Cutting [22]annulene into fragments: lower bounds in the Hubbard model

The molecule is C₂₂H₂₂, with the SMILES C1=CC=CC=CC=CC=CC=CC=CC=CC=CC=CC=C1. Its 22 carbons, numbered in that order, have one π orbital each, and the 22 bonds are 1–2–…–22 and 1–22. The Hamiltonian is H = −t Σ hᵢⱼ + U Σ nᵢ↑nᵢ↓, where hᵢⱼ = Σσ (c†ᵢσ cⱼσ + h.c.) hops along a bond. Here t = 1 and U = 4, so energies are in units of t.

We bound E₀, the lowest energy of this finite lattice model with 22 π electrons, using interacting pieces of at most four atoms.

Bounds are rounded outwards (lower ones down, upper ones up). Gaps and percentages come from the printed numbers.

From above, the best determinant found, which breaks spin symmetry with |n↑ − n↓| up to 0.77, gives −10.320 and a matrix-product state of bond dimension 300 gives E₀ ≤ −12.651, with a hopping energy of −21.5. For a lower bound, put xᵢ = nᵢ − 1 and qᵢ = xᵢ²/2. Since Σxᵢ = 0, the on-site terms equal 4Σqᵢ. If H is cut into pieces, E₀ is at least the sum of their lowest eigenvalues, each taken over all electron numbers N and spins S (Anderson's bound).

Start with the bonds. Each term is shared equally among those of the 22 pieces that contain it. Like pieces share a row.

piece | how many | N, S | energy ≥
−h₁₂ + 2(q₁ + q₂) | 22 | 2, 0 | −1.2361

So E₀ ≥ −22×1.2361 = −27.1942.

The next table tunes the shares, then adds a free-electron piece that spans the whole graph (its minimum is −Σ|one-electron levels|), and then lets overlapping pieces trade terms Sᵢ·Sⱼ, xᵢxⱼ and longer hops that cancel in the sum.

pieces | how many | atoms in each | equal | tuned | free piece | trades | gap/hopping energy | seconds
bonds | 22 | 2 | −27.20 | −27.20 | −23.04 | −23.04 | 48% | 0.09
stars (an atom and its neighbours) | 22 | 3 | −17.45 | −15.86 | −15.86 | −15.86 | 15% | 0.2
connected sets of four | 22 | 4 | −17.22 | −14.97 | −14.97 | −14.26 | 7.5% | 0.5

For the connected sets of four, the three steps remove 49%, 0% and 16% of the equal shares' gap.

Here is a whole certificate on the connected sets of four, with the shares from the column “trades” rounded. Copies are images under the symmetries of H. A piece's slack is its mean in the symmetry-averaged trial state less its bound.

piece | copies | N, S | energy ≥ | slack
−0.29(h₁₂ + h₃₄) − 0.06h₁₄ − 0.36h₂₃ − 0.03(q₁ + q₄) + 2.03(q₂ + q₃) − 0.25(x₁x₂ + x₃x₄) + 0.5x₂x₃ − 0.06(S₁·S₂ + S₃·S₄) + 0.12S₂·S₃ | 22 | 4, 0 | −0.550 | 0.045
−0.06(h₁₂ + h₁,₂₂ + h₂₃ + h₃₄ + h₄₅ + h₅₆ + h₆₇ + h₇₈ + h₈₉ + h₉,₁₀ + h₁₀,₁₁ + h₁₁,₁₂ + h₁₂,₁₃ + h₁₃,₁₄ + h₁₄,₁₅ + h₁₅,₁₆ + h₁₆,₁₇ + h₁₇,₁₈ + h₁₈,₁₉ + h₁₉,₂₀ + h₂₀,₂₁ + h₂₁,₂₂) + 0.06(h₁₄ + h₁,₂₀ + h₂₅ + h₂,₂₁ + h₃₆ + h₃,₂₂ + h₄₇ + h₅₈ + h₆₉ + h₇,₁₀ + h₈,₁₁ + h₉,₁₂ + h₁₀,₁₃ + h₁₁,₁₄ + h₁₂,₁₅ + h₁₃,₁₆ + h₁₄,₁₇ + h₁₅,₁₈ + h₁₆,₁₉ + h₁₇,₂₀ + h₁₈,₂₁ + h₁₉,₂₂) | 1 | free | −2.265 | 0.715

So E₀ ≥ −22×0.550 − 2.265 = −14.365. The slacks of all copies add up to 1.705, which is this certificate's gap up to rounding, and 58% of that lies in the piece on {1, 2, 3, 4} and its images. The best entry in the table of all the cuts gives −14.26 ≤ E₀ ≤ −12.651.